Zero-point isotope shift between ¹³³Cs¹⁰B and ¹³³Cs¹¹B

The ³Π state of ¹³³Cs¹⁰B, not rotating and with electron spin ignored, is modelled in cm⁻¹ on the whole line by

H = −1.81042 d²/dx² + V, V = 7200y² − 400y³ − 500y⁴ − 100y⁵, y = 1 − e⁻ˣ < 1.

Here x = 1(r − 3.142) for a bond length r in Å, and the reduced mass 9.31143 u gives the kinetic coefficient K = 1.81042. V was fitted to B3LYP/def2-TZVPP energies from 2.73 to 3.91 Å (rms error 1 cm⁻¹ about its unrounded minimum) and made to keep a single well outside that range; the rounded numbers define H.

For ¹³³Cs¹¹B (reduced mass 10.1671 u) V is the same and K = 1.65806. With E(K) the lowest eigenvalue, bound Δ = E(1.81042) − E(1.65806), and the rms spread of r in ¹³³Cs¹⁰B. All claims are about this model, not about experiment.

Bounds, including derived ones and any figure marked "at least", are rounded outwards (lower ones down, upper ones up). Percentages of Δ come from the printed bounds, and ⟨V⟩ is the printed upper bound less the kinetic energy.

Sturm's theorem gives V ≥ 6200y², a Morse curve, so at each K used below

E(K) ≥ √(6200K) − K/4.

This is 105.49 for ¹³³Cs¹⁰B and 100.97 for ¹³³Cs¹¹B. The state exp(−px − be⁻ˣ) has kinetic energy Kp/2. For ¹³³Cs¹⁰B, p = 62.46 and b = 63 give 56.53942 and ⟨V⟩ ≈ 57.05705, so E ≤ 113.59647, with energy variance 0.4509. For ¹³³Cs¹¹B, p = 65.26 and b = 65.8 give 54.10250 and ⟨V⟩ ≈ 54.63256, so E ≤ 108.73506, with energy variance 0.4020. From V ≥ 6200y², the next levels are at least 313.7 and 300.4. Temple's inequality subtracts 0.4509/200.10 and 0.4020/191.66, leaving the lower bounds 113.59421 and 108.73295.

Subtracting gives −4 ≤ Δ ≤ 13 with the Morse bound, which does not even fix the sign. But H is linear in K, so E(K) is concave, and the slope Δ/0.15236 lies between those of chords reaching a distance h further out on either side, to fictitious masses. Errors in E are then multiplied by 0.15236/h, while curvature costs more as h grows. With h = 0.8, the Morse formula gives E(2.61042) ≥ 126.56 and E(0.85806) ≥ 72.72, so

(126.56 − 113.59647)/0.8 ≤ Δ/0.15236 ≤ (108.73506 − 72.72)/0.8, or 2.4 ≤ Δ ≤ 6.9.

The table repeats this with three grades of bound on E, each also calculated at the fictitious masses. The last multiplies the trial state by a sextic in y (5 ms per mass), which gives [113.5957628, 113.5957631] and [108.7344233, 108.7344235] for the two real ones.

Δ from | Morse | Temple | Temple, 7 functions
subtraction | [−4, 13] | [4.8591, 4.8636] | [4.8613393, 4.8613398]
h = 0.8 | [2.4, 6.9] | [4.3, 5.8] | [4.3, 5.8]
h = 0.2 | [−2, 11] | [4.62, 5.14] | [4.62, 5.14]
h = 0.07 | [−14, 22] | [4.70, 5.04] | [4.71, 5.03]
h = 0.02 | [−58, 64] | [4.72, 5.01] | [4.74, 4.99]
h = 0.003 | [−408, 399] | [4.63, 5.08] | [4.75, 4.98]

With the Morse bound, chords at h = 0.8 narrow the width from 350% of Δ to 93%. With Temple's, subtraction (0.093% of Δ) beats the best chords (6.0%, at h = 0.02). With 7 functions, subtraction (1.0×10⁻⁵% of Δ) beats the best chords (4.7%, at h = 0.003). The table's best ends give 4.8613393 ≤ Δ ≤ 4.8613398 cm⁻¹. The harmonic rule √7200·(√1.81042 − √1.65806) = 4.9097 is too high by at least 0.048; less the Morse term 0.15236/4 it is 4.8716, too high by at least 0.010.

The slope dE/dK is ⟨−d²/dx²⟩. Chords to K = 1.81042 ± 0.002, with 11 functions, put it between 31.2053 and 31.2228, so Heisenberg's inequality gives Var x ≥ 1/(4·31.2228). In the other direction, the sum rule Σₙ(Eₙ − E₀)|x₀ₙ|² = 1.81042 gives Var x ≤ 1.81042/(E₁ − E₀). From V ≥ 6200y², E₂ ≥ 518, and Lehmann's method with 10 functions proves E₁ − E₀ ≥ 224.022. Dividing by the scale 1 Å⁻¹, the rms spread of r in ¹³³Cs¹⁰B lies in [8.948, 8.990] pm. A grid solution has 8.969 pm, with 0.90% of the sum rule beyond n = 1 (both uncertified). The harmonic value 8.9042 pm is too low by at least 0.043 pm.

Gaps and ratios use the printed bounds unless stated. Intermediate decimals and uncertified values are each rounded from full precision.